Anticommuting sets for a compass model in a field on an infinite decorated chain of four sites per cell

Each site has a spin ½ with Pauli matrices X, Y, Z, and a string is a product of these. H is the sum of h over all shifts of the site numbers by multiples of 4. Enclose the ground-state energy per cell, e₀, for
  (a) h = −Y₁Y₂ − X₂X₃ − X₂X₄ − Z₂Z₅ − Z₃Z₈ − Y₄Y₇ − Z₁ − Z₂ − Z₃ − Z₄
  (b) h = −2Z₁Z₂ − 2Y₂Y₃ − 2X₂X₄ − 2X₂X₅ − 2X₃X₈ − 2Z₄Z₇ − 2X₁ − 2X₂ − X₃ − X₄

Bounds are rounded outwards (lower ones down, upper ones up). Percentages come from the rounded numbers as printed.

(a) Giving each term its own lowest eigenvalue, e₀ ≥ −10. After averaging the state over shifts, a string and its shifts have the same mean. These terms anticommute:
  Y₁Y₂ with X₂X₃, X₂X₄, Z₂Z₅, Z₁, Z₂
  X₂X₃ with Z₂Z₅, Z₃Z₈, Z₂, Z₃
  X₂X₄ with Z₂Z₅, Y₄Y₇, Z₂, Z₄
  Z₂Z₅ with Y₅Y₆
  Z₃Z₈ with X₆X₈, Y₈Y₁₁
  Y₄Y₇ with Z₄, X₆X₇, Z₇Z₁₂, Z₇
A sum Σ aP of mutually anticommuting strings squares to Σ a², so it is at least −√(Σ a²). Splitting the terms into such groups,
  −Y₁Y₂ − X₂X₃ − Z₂Z₅ ≥ −√(1 + 1 + 1) = −√3
  −X₂X₄ − Z₄ − Y₄Y₇ ≥ −√(1 + 1 + 1) = −√3
  −Z₁ − Z₂ − Z₃ − Z₃Z₈ ≥ −4 (term by term)
and e₀ ≥ −4 − 2√3 ≥ −7.4642.

Putting a = ⟨P⟩ gives Σ⟨P⟩² ≤ 1 on any such set. These inequalities can be added with weights, even where the sets overlap. The weighted sets
  2 × {Y₁Y₂, Z₁}
  2 × {Y₁Y₂, X₂X₃, Z₂}
  1 × {Y₁Y₂, X₂X₃, Z₂Z₅}
  1 × {Y₁Y₂, X₂X₄, Z₂Z₅}
  2 × {X₂X₄, Y₄Y₇, Z₄}
  2 × {Y₄Y₇, X₆X₇, Z₇}
  2 × {Z₃Z₈, X₆X₈, Y₈Y₁₁}
add up to 6⟨Y₁Y₂⟩² + 5⟨X₂X₃⟩² + 5⟨X₂X₄⟩² + 2⟨Z₂Z₅⟩² + 2⟨Z₃Z₈⟩² + 6⟨Y₄Y₇⟩² + 2⟨Z₁⟩² + 2⟨Z₂⟩² + 2⟨Z₃⟩² + 2⟨Z₄⟩² ≤ 12. By Cauchy–Schwarz, with each squared coupling divided by its coefficient in that sum,
  ⟨h⟩² ≤ 12·(1/6 + 1/5 + 1/5 + 1/2 + 1/2 + 1/6 + 1/2 + 1/2 + 1/2 + 1/2) = 224/5,
so e₀ ≥ −4√70/5 ≥ −6.6933.

For an upper bound, start from the state with Z₁ = Z₂ = Z₃ = Z₄ = 1, repeated every four sites. With c = cos θ and s = sin θ, U = exp(iθG/2) has U†PU = cP + i·sPG if P anticommutes with G. Apply U, with all its repeats, in turn for
  G = Y₄X₇, c₁ = 24/25, s₁ = 7/25
  G = X₁Y₂, c₂ = 24/25, s₂ = 7/25
  G = X₂Y₃, c₃ = 40/41, s₃ = −9/41
Only products of the fixed strings have nonzero means in the starting state, so ⟨Y₁Y₂⟩ = s₂c₃ = 56/205, ⟨X₂X₃⟩ = −c₁s₃ = 216/1025, ⟨X₂X₄⟩ = 0, ⟨Z₂Z₅⟩ = c₂²c₃ = 4608/5125, ⟨Z₃Z₈⟩ = c₁²c₃ = 4608/5125, ⟨Y₄Y₇⟩ = s₁ = 7/25, ⟨Z₁⟩ = c₂ = 24/25, ⟨Z₂⟩ = c₂c₃ = 192/205, ⟨Z₃⟩ = c₁c₃ = 192/205, ⟨Z₄⟩ = c₁ = 24/25. This gives ⟨h⟩ = −56/205 − 216/1025 − 4608/5125 − 4608/5125 − 7/25 − 24/25 − 192/205 − 192/205 − 24/25 ≤ −6.3553.

Hence −6.6933 ≤ e₀ ≤ −6.3553, a gap of 5.3% of the trial energy's depth below the spectrum's mean (at 0). A ring of 12 sites gives −6.489 (uncertified).

(b) Term by term, e₀ ≥ −18. These terms anticommute:
  Z₁Z₂ with Y₂Y₃, X₂X₄, X₂X₅, X₁, X₂
  Y₂Y₃ with X₂X₄, X₂X₅, X₃X₈, X₂, X₃
  X₂X₄ with Z₄Z₇
  X₂X₅ with Z₅Z₆
  X₃X₈ with Z₈Z₁₁
  Z₄Z₇ with X₄, Y₆Y₇, X₇X₁₂, X₇
Grouping the terms,
  −2Z₁Z₂ − 2Y₂Y₃ − 2X₂X₄ ≥ −√(4 + 4 + 4) = −2√3
  −2Z₄Z₇ − 2X₇X₁₂ ≥ −√(4 + 4) = −2√2
  −2X₁ − 2X₂ − X₃ − X₄ − 2X₂X₅ ≥ −8 (term by term)
and e₀ ≥ −8 − 2√2 − 2√3 ≥ −14.2926.

The weighted sets
  2 × {Z₁Z₂, X₁}
  2 × {Z₁Z₂, Y₂Y₃, X₂}
  1 × {Z₁Z₂, Y₂Y₃, X₂X₄}
  2 × {Z₁Z₂, Y₂Y₃, X₂X₅}
  1 × {X₂X₄, Z₄Z₇}
  1 × {Z₄Z₇, X₄}
  1 × {Z₄Z₇, Y₆Y₇, X₇}
  2 × {Z₄Z₇, Y₆Y₇, X₇X₁₂}
add up to 7⟨Z₁Z₂⟩² + 8⟨Y₂Y₃⟩² + 2⟨X₂X₄⟩² + 2⟨X₂X₅⟩² + 2⟨X₃X₈⟩² + 5⟨Z₄Z₇⟩² + 2⟨X₁⟩² + 2⟨X₂⟩² + ⟨X₃⟩² + ⟨X₄⟩² ≤ 12. By Cauchy–Schwarz,
  ⟨h⟩² ≤ 12·(4/7 + 4/8 + 4/2 + 4/2 + 4/2 + 4/5 + 4/2 + 4/2 + 1 + 1) = 5826/35,
so e₀ ≥ −12.9019.

For an upper bound, start from the state with X₁ = X₂ = X₃ = X₄ = 1, repeated every four sites. Apply U, with all its repeats, in turn for
  G = Z₄Y₇, c₁ = 24/25, s₁ = 7/25
  G = Z₂Y₃, c₂ = 40/41, s₂ = −9/41
  G = Z₁Y₂, c₃ = 40/41, s₃ = 9/41
Then ⟨Z₁Z₂⟩ = c₂s₃ = 360/1681, ⟨Y₂Y₃⟩ = −s₂ = 9/41, ⟨X₂X₄⟩ = c₁c₂c₃ = 1536/1681, ⟨X₂X₅⟩ = c₂c₃² = 64000/68921, ⟨X₃X₈⟩ = c₁²c₂ = 4608/5125, ⟨Z₄Z₇⟩ = s₁c₂ = 56/205, ⟨X₁⟩ = c₃ = 40/41, ⟨X₂⟩ = c₂c₃ = 1600/1681, ⟨X₃⟩ = c₁c₂ = 192/205, ⟨X₄⟩ = c₁ = 24/25. This gives ⟨h⟩ = −2·(360/1681) − 2·(9/41) − 2·(1536/1681) − 2·(64000/68921) − 2·(4608/5125) − 2·(56/205) − 2·(40/41) − 2·(1600/1681) − 192/205 − 24/25 ≤ −12.6480.

Hence −12.9019 ≤ e₀ ≤ −12.6480, a gap of 2.0% of the trial energy's depth below the spectrum's mean (at 0). A ring of 12 sites gives −12.663.